The head of the 1 ← 0 band of ¹²³Sb³¹P

For the ¹Σ⁺ state of ¹²³Sb³¹P, let ρ = r/(2.231 Å) > 0 be the scaled bond length and z = 1 − 1/ρ. At rotational quantum number J, in cm⁻¹,

H_J = 0.1369(−d²/dρ² + J(J + 1)/ρ²) + V, V = 448700z² − 567000z³ − 1075000z⁴ + 952000z⁵ + 45000000z⁶.

The constant B = 0.1369 belongs to the reduced mass 24.739 u. V was fitted to CCSD(T)/def2-TZVPP energies from 1.99 to 2.50 Å (rms error 3 cm⁻¹ about its unrounded minimum) and made to keep a single well outside that range; the rounded numbers define H_J.

Its eigenvalues are E(v, J), v = 0, 1, …. The R branch has lines R(J) = E(1, J + 1) − E(0, J). Find a J at which they stop rising and turn back, and prove it. All claims are about this model, not about experiment.

Bounds, including derived ones, are rounded outwards (lower ones down, upper ones up). Widths come from the rounded bounds, not all of which are printed.

An uncertified grid solution has rotational constants B₀ = 0.1366427 and B₁ = 0.1361255. With m = J + 1 the lines are then near 492.10 + 0.2727682m − 0.0005172m², highest at J ≈ 262.7. The centrifugal term −4Dm³, with D = 0.1369²/448700 = 4.18×10⁻⁸, moves this to 235.6, and the grid's own lines peak at J = 224. A proof needs opposite signs for

R(224) − R(223) = E(1, 225) − E(1, 224) − E(0, 224) + E(0, 223),
R(225) − R(224) = E(1, 226) − E(1, 225) − E(0, 225) + E(0, 224).

Upper bounds alone decide neither. Sharp lower bounds up to v = 1 need a rough one on v = 2. Sturm's theorem gives V ≥ 353000(z + 0.0025)² − 11 on z < 1. This Kratzer potential has the exact levels 353000·1.0025²·(1 − g/n²) − 11, with g = 353000/0.1369 = 2578524.47 and n = v + ½ + √(g + (J + ½)²). Hence E(2, 223) ≥ 7801.9 (n = 1623.757759), E(2, 224) ≥ 7860.9 (n = 1623.895917), E(2, 225) ≥ 7920.2 (n = 1624.034681) and E(2, 226) ≥ 7979.7 (n = 1624.174049).

At J = 225, the 2 functions ρ^(1761.8 + k) exp(−1730ρ), k = 0, 1, have Ritz values θ = 7086.653, 7551.748, rounded up. The residuals (H − θᵢ)φᵢ of the Ritz vectors have the Gram matrix

G ≈ [47.65, −1.508; −1.508, 183.8].

The distances to 7920.2 are d = 833.5, 368.5. Lehmann's lower bounds are the eigenvalues of the matrix form of Temple's formula,

θᵢδᵢⱼ − Gᵢⱼ/√(dᵢdⱼ) ≈ [7086.596, 0.003; 0.003, 7551.249],

namely E(0, 225) ≥ 7086.595 and E(1, 225) ≥ 7551.248.

The table's first two rows take their upper bounds from ρ^1761.8 to ρ^1762.8, times exp(−1730ρ), and each later row adds one power at either end. Widths of enclosures are relative to 2B = 0.2738, the spacing of lines near the band's origin. Bounds that are not printed are kept to 7 decimals. Lehmann's times leave out optimizing the Kratzer potential and the exponents.

lower bounds | width of E(0, 225) | width of E(1, 225) | R(224) − R(223) | R(225) − R(224) | time
Kratzer | 8130% | 21600% | [−82, 82] | [−82, 82] | 300 ms
Lehmann, 2 functions | 21% | 183% | [−0.6, 0.6] | [−0.6, 0.6] | 20 ms
Lehmann, 4 functions | 0.048% | 181% | [−0.50, 0.50] | [−0.50, 0.50] | 20 ms
Lehmann, 6 functions | 0.0074% | 0.11% | [0.00040, 0.00108] | [−0.00103, −0.00038] | 30 ms
Lehmann, 8 functions | 3.7×10⁻⁵% | 0.0035% | [0.000728, 0.000747] | [−0.000721, −0.000700] | 30 ms
Lehmann, 10 functions | 3.7×10⁻⁵% | 7.3×10⁻⁵% | [0.0007380, 0.0007385] | [−0.0007103, −0.0007097] | 40 ms

Both signs are first decided with 6 functions. The last row gives

J | E(0, J) | E(1, J + 1) | R(J)
223 | [6967.7384541, 6967.7384542] | [7492.2956024, 7492.2956025] | [524.5571482, 524.5571484]
224 | [7027.0545763, 7027.0545764] | [7551.6124628, 7551.6124630] | [524.5578864, 524.5578867]
225 | [7086.6182703, 7086.6182704] | [7611.1754468, 7611.1754470] | [524.5571764, 524.5571767]

So the R branch of ¹²³Sb³¹P turns back at J = 224, about 32.5 cm⁻¹ above the band's origin. The rigid estimate 262.7 is 39 lines too late, and the corrected one, 235.6, is 12 lines too late.

Gaps and ratios use the printed bounds unless stated. Intermediate decimals and uncertified values are each rounded from full precision.